Building Bazley's bound for ¹A′, ³A′ and ³A″ in He₂H³⁺ (triangle with sides R and 3R/2 at 90°, R = 1.25 bohr)

Two electrons move in the continuum around fixed nuclei: H is a distance R from He(1) and He(2) is 3R/2 from it, at an angle of 90°, where R = 1.25. In atomic units Ĥ = h₁ + h₂ + 1/r₁₂, with h = −∇²/2 − 1/r_H − 2/r_He(1) − 2/r_He(2). Energies omit the nuclear repulsion, 2/1.25 + 4/1.875 + 2/2.253 ≈ 4.621. The point group is Cs, with H at (1.25, 0, 0), He(1) at (0.25, −0.75, 0) and He(2) at (−0.88, 0.75, 0). In each of the sectors ¹A′ (totally symmetric), ³A′ and ³A″ (transforming like z), the levels are E₀ ≤ E₁ ≤ …, with each multiplet counted once. Which configurations carry the lower bound on E₀?

Bounds are rounded outwards (lower ones down, upper ones up). Gaps and percentages come from the printed numbers.

The states of h below −0.6 are counted by the eigenvalues above 1 of its Birman–Schwinger kernel. Expanding that in 1950 Sturmians, with a bound on the rest, shows that eigenvalue number 30 is at most 0.974, so there are only 29: 19×a′ + 10×a″. Gaussian orbitals |i⟩ approximate those, and 8×a′ + 3×a″ more, marked °, allow for correlation. Bounds on their residuals prove h ≥ Σ eᵢ|i⟩⟨i| − 0.6(1 − P), where P projects on all 40. These are the main ones used below, with their radius about the centre of charge, their mean inverse distance from each kind of centre (which shows where they sit) and their e:

orbital | √⟨r²⟩ | ⟨1/r_H⟩ | ⟨1/r_He(1)⟩ | ⟨1/r_He(2)⟩ | e
1a′ | 1.08 | 0.82 | 1.70 | 0.81 | −3.996
2a′ | 1.35 | 0.55 | 0.89 | 1.79 | −3.377
3a′ | 1.60 | 1.17 | 0.85 | 0.50 | −2.306
1a″ | 1.77 | 0.57 | 0.67 | 0.57 | −1.957
4a′ | 2.1 | 0.63 | 0.68 | 0.59 | −1.691
5a′ | 2.2 | 0.46 | 0.67 | 0.62 | −1.601
2a″ | 2.4 | 0.46 | 0.50 | 0.54 | −1.350
7a′ | 2.9 | 0.36 | 0.44 | 0.55 | −1.321
4a″ | 3.7 | 0.33 | 0.37 | 0.33 | −1.018
10a′ | 4.0 | 0.36 | 0.37 | 0.35 | −0.910
16a′ | 5.2 | 0.23 | 0.26 | 0.29 | −0.738
10a″ | 6.2 | 0.21 | 0.23 | 0.21 | −0.620
20a′° | 2.9 | 0.58 | 0.68 | 0.81 | −0.493
26a′° | 3.0 | 0.44 | 0.73 | 1.25 | −0.195
13a″° | 3.2 | 0.51 | 0.79 | 0.57 | −0.126

Without repulsion a configuration has its bare energy, the sum of its e. A state with an electron outside P is only known to lie above −3.996 − 0.6 = −4.596, a ceiling on every bound from these orbitals. Bazley's projection restores part of the repulsion: by Cauchy–Schwarz, 1/r₁₂ is at least the operator that is (Q r₁₂ Q)⁻¹ on a set Q of configurations and 0 elsewhere, so that replacement lowers every level. A bound is set either by an eigenvalue of the matrix inside Q or by something left outside. Q starts from the lowest configuration. Each later step adds the lowest one outside if that holds the bound down, and otherwise the one that gains most at that step. The first few give a certificate: with their bare energies D on a diagonal and a rounded matrix M ≥ Q r₁₂ Q, completing squares in D + M⁻¹ − x leaves as many negative ones as there are eigenvalues below x. That is done with the exact M⁻¹ and shown rounded, without terms under 0.0005, and rounding M and x can leave it a little below the table's row for the same configurations. The conclusions use each table's last row, and not these short certificates.

¹A′ has 27·28/2 (a′⊗a′) + 13·14/2 (a″⊗a″) = 469 configurations. From above, 256 correlated Gaussians give −7.1089, which leaves 0.8831 to recover from bare (1a′)².

added to Q | its bare energy | bound set by | E₀ ≥ | recovered
(1a′)² | −3.996 − 3.996 = −7.992 | 1a′ 2a′ | −7.373 | 70.1%
1a′ 2a′ | −3.996 − 3.377 = −7.373 | Q's matrix | −7.224 | 87.0%
(2a′)² | −3.377 − 3.377 = −6.754 | Q's matrix | −7.207 | 88.9%
1a′ 4a′ | −3.996 − 1.691 = −5.687 | Q's matrix | −7.196 | 90.1%
(3a′)² | −2.306 − 2.306 = −4.612 | Q's matrix | −7.191 | 90.7%
1a′ 5a′ | −3.996 − 1.601 = −5.597 | Q's matrix | −7.188 | 91.0%
1a′ 3a′ | −3.996 − 2.306 = −6.302 | Q's matrix | −7.185 | 91.4%
all 469 |  | Q's matrix | −7.140 | 96.5%

For the first three, with x = −7.207:

rows of M | rows of M⁻¹, to four decimals | diagonal of D + M⁻¹ − x
1.286  −0.284  0.313 | 0.8445  0.1351  −0.1522 | 0.0595
−0.284  1.380  −0.351 | 0.1351  0.7947  0.1661 | 0.6287
0.313  −0.351  1.425 | −0.1522  0.1661  0.7761 | 1.2291

The quadratic form is about 1.229(v₃ − 0.124v₁ + 0.135v₂)² + 0.606(v₂ + 0.257v₁)² + 0.0007v₁². Outside Q nothing is below 1a′ 3a′ at −6.302, so E₀ ≥ −7.207.

³A′ has 27·26/2 (a′⊗a′) + 13·12/2 (a″⊗a″) = 429 configurations. From above, 256 correlated Gaussians give −6.8275, which leaves 0.5455 to recover from bare 1a′ 2a′.

added to Q | its bare energy | bound set by | E₀ ≥ | recovered
1a′ 2a′ | −3.996 − 3.377 = −7.373 | Q's matrix | −6.875 | 91.3%
2a′ 4a′ | −3.377 − 1.691 = −5.068 | Q's matrix | −6.863 | 93.5%
1a′ 7a′ | −3.996 − 1.321 = −5.317 | Q's matrix | −6.860 | 94.0%
2a′ 20a′° | −3.377 − 0.493 = −3.870 | Q's matrix | −6.857 | 94.6%
2a′ 10a′ | −3.377 − 0.910 = −4.287 | Q's matrix | −6.853 | 95.3%
1a′ 26a′° | −3.996 − 0.195 = −4.191 | Q's matrix | −6.851 | 95.7%
1a′ 16a′ | −3.996 − 0.738 = −4.734 | Q's matrix | −6.849 | 96.1%
all 429 |  | Q's matrix | −6.838 | 98.1%

For the first three, with x = −6.864:

rows of M | rows of M⁻¹, to four decimals | diagonal of D + M⁻¹ − x
2.02  −0.39  0.23 | 0.5132  0.0751  −0.0322 | 0.0042
−0.39  2.54  −0.29 | 0.0751  0.4091  0.0339 | 2.2051
0.23  −0.29  2.99 | −0.0322  0.0339  0.3402 | 1.8872

The quadratic form is about 2.205(v₂ + 0.034v₁ + 0.015v₃)² + 1.887(v₃ − 0.018v₁)² + 0.0011v₁². Outside Q nothing is below 1a′ 3a′ at −6.302, so E₀ ≥ −6.864, against the table's −6.860.

³A″ has 27·13 (a′⊗a″) = 351 configurations. From above, 256 correlated Gaussians give −5.4027, which leaves 0.5503 to recover from bare 1a′ 1a″.

added to Q | its bare energy | bound set by | E₀ ≥ | recovered
1a′ 1a″ | −3.996 − 1.957 = −5.953 | Q's matrix | −5.456 | 90.3%
1a′ 4a″ | −3.996 − 1.018 = −5.014 | Q's matrix | −5.448 | 91.8%
2a′ 2a″ | −3.377 − 1.350 = −4.727 | Q's matrix | −5.444 | 92.5%
1a″ 5a′ | −1.957 − 1.601 = −3.558 | Q's matrix | −5.441 | 93.0%
1a′ 13a″° | −3.996 − 0.126 = −4.122 | Q's matrix | −5.438 | 93.6%
1a′ 10a″ | −3.996 − 0.620 = −4.616 | Q's matrix | −5.435 | 94.1%
1a″ 4a′ | −1.957 − 1.691 = −3.648 | Q's matrix | −5.433 | 94.5%
all 351 |  | Q's matrix | −5.413 | 98.1%

For the first three, with x = −5.447:

rows of M | rows of M⁻¹, to four decimals | diagonal of D + M⁻¹ − x
2.02  −0.43  −0.27 | 0.5148  0.0603  0.0515 | 0.0088
−0.43  3.57  0.12 | 0.0603  0.2876  −0.0071 | 0.7206
−0.27  0.12  2.56 | 0.0515  −0.0071  0.3964 | 1.1164

The quadratic form is about 1.116(v₃ + 0.046v₁ − 0.006v₂)² + 0.721(v₂ + 0.084v₁)² + 0.0013v₁². Outside Q nothing is below 1a′ 2a″ at −5.346, so E₀ ≥ −5.447, against the table's −5.444.

Taking out of the full Q every configuration with an orbital of one symmetry lowers the bounds by:

orbitals | ¹A′ | ³A′ | ³A″
a′ | 0.852 (to bare (1a′)²) | 0.535 (to bare 1a′ 2a′) | 0.540 (to bare 1a′ 1a″)
a″ | 0.007 | 0.001 | 0.540 (to bare 1a′ 1a″)

The full bounds took 27 s. In the vector that attains each (uncertified), the slack comes from the projected repulsion and from replacing h by e. Those two parts reach from the unrounded bound up to that vector's own true energy, and so need not add up to the gap to the Gaussians' upper bound. That gap is also given relative to the ionization energy (the ion's ground energy, from a separate trial function, less this level's upper bound: −3.993 + 7.108 = 3.115 for ¹A′, −3.993 + 6.827 = 2.834 for ³A′, −3.993 + 5.402 = 1.409 for ³A″).

sector | leading weights | true − projected repulsion | ⟨h₁ + h₂⟩ − bare | gap
¹A′ | (1a′)² 0.868, 1a′ 2a′ 0.089, (2a′)² 0.032 | 0.7600 − 0.7317 = 0.0283 | 0.0076 | 0.0311 (1.0%)
³A′ | 1a′ 2a′ 0.995, 2a′ 4a′ 0.0019, 1a′ 7a′ 0.00064 | 0.5290 − 0.5251 = 0.0039 | 0.0068 | 0.0105 (0.37%)
³A″ | 1a′ 1a″ 0.973, 1a′ 4a″ 0.013, 1a′ 2a″ 0.0042 | 0.5180 − 0.5112 = 0.0068 | 0.0052 | 0.0103 (0.73%)